Second-order bounds on the dipole moment μ_z of the aniline radical cation

The aniline radical cation, C₆H₇N⁺, is the planar ring C(NH₂)–CH–CH–CH–CH–CH, numbered 1 to 6 in that order, with N7 on C1. The ring atoms lie on a circle in the yz plane, with z pointing from its centre to C1 and numbers increasing from +z towards +y, and outside bonds are radial (120° angles within substituents). Its bonds, and their symmetric copies, are C1–C2 = 1.44, C2–C3 = 1.38, C3–C4 = 1.42, C1–N7 = 1.34, N–H = 1.01 and C–H = 1.09 Å. Ĥ is the Coulomb Hamiltonian of 7 π electrons (42 more are frozen) in 7 orbitals: π₁² π₂² π₃² π₄¹ of Hartree–Fock (ROHF) in cc-pVDZ, and the 3 virtual π combinations closest to the STO-3G space. Its rounded integrals define a finite-basis problem, not the continuum one. Energies are in Eh, with totals counted from E(ROHF) = −285.510 Eh. The spin-averaged Fock levels are π₁ −0.738 (40% on N7), π₂ −0.629 (33% on N7), π₃ −0.541 (26% each on C2 and C6), π₄ −0.357 (37% on C4), π₅ 0.047 (39% on C1), π₆ 0.056 (26% each on C3 and C5) and π₇ 0.257 (17% each on C3 and C5). Percentages are uncertified weights of orbitals on atoms and, below, of vectors in excitations i → a of the ROHF determinant (only the largest are listed).

ψ is the lowest of 404 ²B₁ states (in C₂v), and A is the dipole moment μ_z, Σqz over all charges q, about the centre of nuclear charge (in D). Operators are projected on these states. Enclose ⟨A⟩ in ψ with a width quadratic in the error of the trial states φ: configuration interaction truncated by excitation rank. A sharp floor under the second level may be used. Bounds are rounded outwards. Widths are taken from the printed bounds; other table entries, intermediate steps and diagnostics use unrounded values.

As exceptions, shares of the width and ratios quoted in the text come from the printed numbers. The bound s on the sine of φ's angle to ψ is rounded up.

The one-electron matrix of A has the rounded eigenvalues −11.01, −4.52, −1.05, −1.04, 5.53, 5.59, 9.02, and the frozen electrons add 8.08. Filling the unrounded ones from either end with 4 up spins and 3 down spins gives A₋ = −26.2 ≤ A ≤ A₊ = 47.4. The second ²B₁ level (73% π₂ → π₄), rounded down, is β = 0.069. A verified Cholesky factorization of Ĥ − β plus a rank-one term proves that only ψ lies below it (this step needs the whole matrix, and is not timed below). Let E and a be the means in φ, r = (Ĥ − E)φ, σ = ‖r‖ and f = (A − a)φ. By Temple and Eckart, the sine of φ's angle to ψ is at most s = σ/√(σ² + (β − E)²).

For x ⊥ φ, subtracting [Ĥ, |x⟩⟨φ| − |φ⟩⟨x|] from A leaves ⟨A⟩ unchanged since ψ is an eigenstate (the hypervirial theorem). In φ, the mean becomes a′ = a − 2⟨r, x⟩ and the spread ρ = ‖f − Kx‖, where K is Ĥ − E projected off φ. Splitting ψ along and across φ then puts ⟨A⟩ between a′ ∓ 2sρ + s²(A∓ − a′ ∓ 2σ‖x‖), and solving Kx ≈ f removes the term linear in s.

CISDTQ has E = −0.0686 and σ = 0.01085, so s = 0.01085/√(0.01085² + 0.1376²) ≈ 0.0787. It has a = 3.189, ‖f‖ = 7.277 and ⟨r, f⟩ = −0.000334. On f, K has mean 0.31027 and root mean square 0.33709, so the best multiple is x = (0.31027/0.33709²) f = 2.73 f, with ρ = 7.277×√(1 − (0.31027/0.33709)²) ≈ 2.84. With x minimizing ρ among m vectors f, Kf, …:
m | ms | ρ | ‖x‖ | a′ | 2sρ | lower | upper
0 | – | 7.28 | 0 | 3.189 | 1.14 | 1.8 | 4.7
1 | 3 | 2.84 | 19.9 | 3.191 | 0.447 | 2.5 | 4.0
2 | 8 | 1.96 | 23.6 | 3.200 | 0.308 | 2.7 | 3.8
4 | 13 | 0.973 | 27.7 | 3.194 | 0.153 | 2.85 | 3.63
8 | 18 | 0.248 | 30.3 | 3.195 | 0.0390 | 2.97 | 3.52
16 | 27 | 0.00272 | 30.6 | 3.196 | 0.000427 | 3.00 | 3.48
32 | 44 | 3.24×10⁻⁷ | 30.6 | 3.196 | 5.09×10⁻⁸ | 3.00 | 3.48

At m = 16 the bounds are 3.196 − 0.000427 − 0.00618×(29.40 + 0.67) and 3.196 + 0.000427 + 0.00618×(44.20 + 0.67). The two terms in ρ are then 0.18% of the width, against 79% at m = 0. The last x is 64% π₂ → π₄, 9.3% π₄ → π₅ and 7.2% π₃ → π₆, and its largest contributions to a′ − a are 0.0012 (π₁² π₂ π₃² → π₄ π₅ π₆² π₇), 0.0012 (π₁² π₂ π₃² → π₄ π₆² π₇²) and 0.00054 (π₁² π₂² π₃ → π₄ π₅ π₆ π₇²).

Diagonalization gives 3.196, from which these errors are counted. Each row uses the first m within 15% of its best width, and the last column divides its width by 1.29, the distance from ROHF's 1.91 to the uncertified true 3.20 (A₋ or A₊ marks a bound no better than that):
φ | dimension | σ | s | error of a | of the last a′ | width at m = 0 | m used | lower | upper | relative width
ROHF | 1 | 0.227 | 0.957 | −1.3 | 0.84 | 74 | 0 | A₋ | A₊ | 57
CIS | 15 | 0.209 | 0.929 | −0.75 | 0.19 | 74 | 0 | A₋ | A₊ | 57
CISD | 89 | 0.0740 | 0.485 | −0.31 | −0.0061 | 33 | 4 | −6 | 16 | 17
CISDT | 239 | 0.0501 | 0.346 | −0.080 | −0.0036 | 20 | 8 | −0.9 | 9.1 | 7.8
CISDTQ | 361 | 0.0109 | 0.0787 | −0.0069 | −0.00020 | 2.9 | 16 | 3.00 | 3.48 | 0.37
CISDTQ5 | 399 | 0.00487 | 0.0354 | −0.00083 | −2.5×10⁻⁵ | 1.2 | 16 | 3.158 | 3.252 | 0.073

For ROHF and CIS the commutator gains less than 15%. From CIS to CISDTQ5, s falls 26-fold, the plain width 62-fold and the corrected one 780-fold. The ROHF value, 1.9082, is first excluded by CISDTQ, and CISDTQ5 proves that correlation in this space raises ⟨A⟩ by 1.249 to 1.344 D. ⟨A⟩ is positive, as CISDTQ is the first to prove. Of the uncertified shift, 1.29, changes of occupation (chiefly π₂ −0.058, π₃ −0.079, π₅ +0.047, π₆ +0.074 and π₇ +0.032) supply 0.29. The other 1.00 is off-diagonal, A_pq times the density matrix, with its largest terms from π₂–π₄ (2×5.67×0.0630 ≈ 0.71) and π₄–π₅ (2×4.43×0.0303 ≈ 0.27).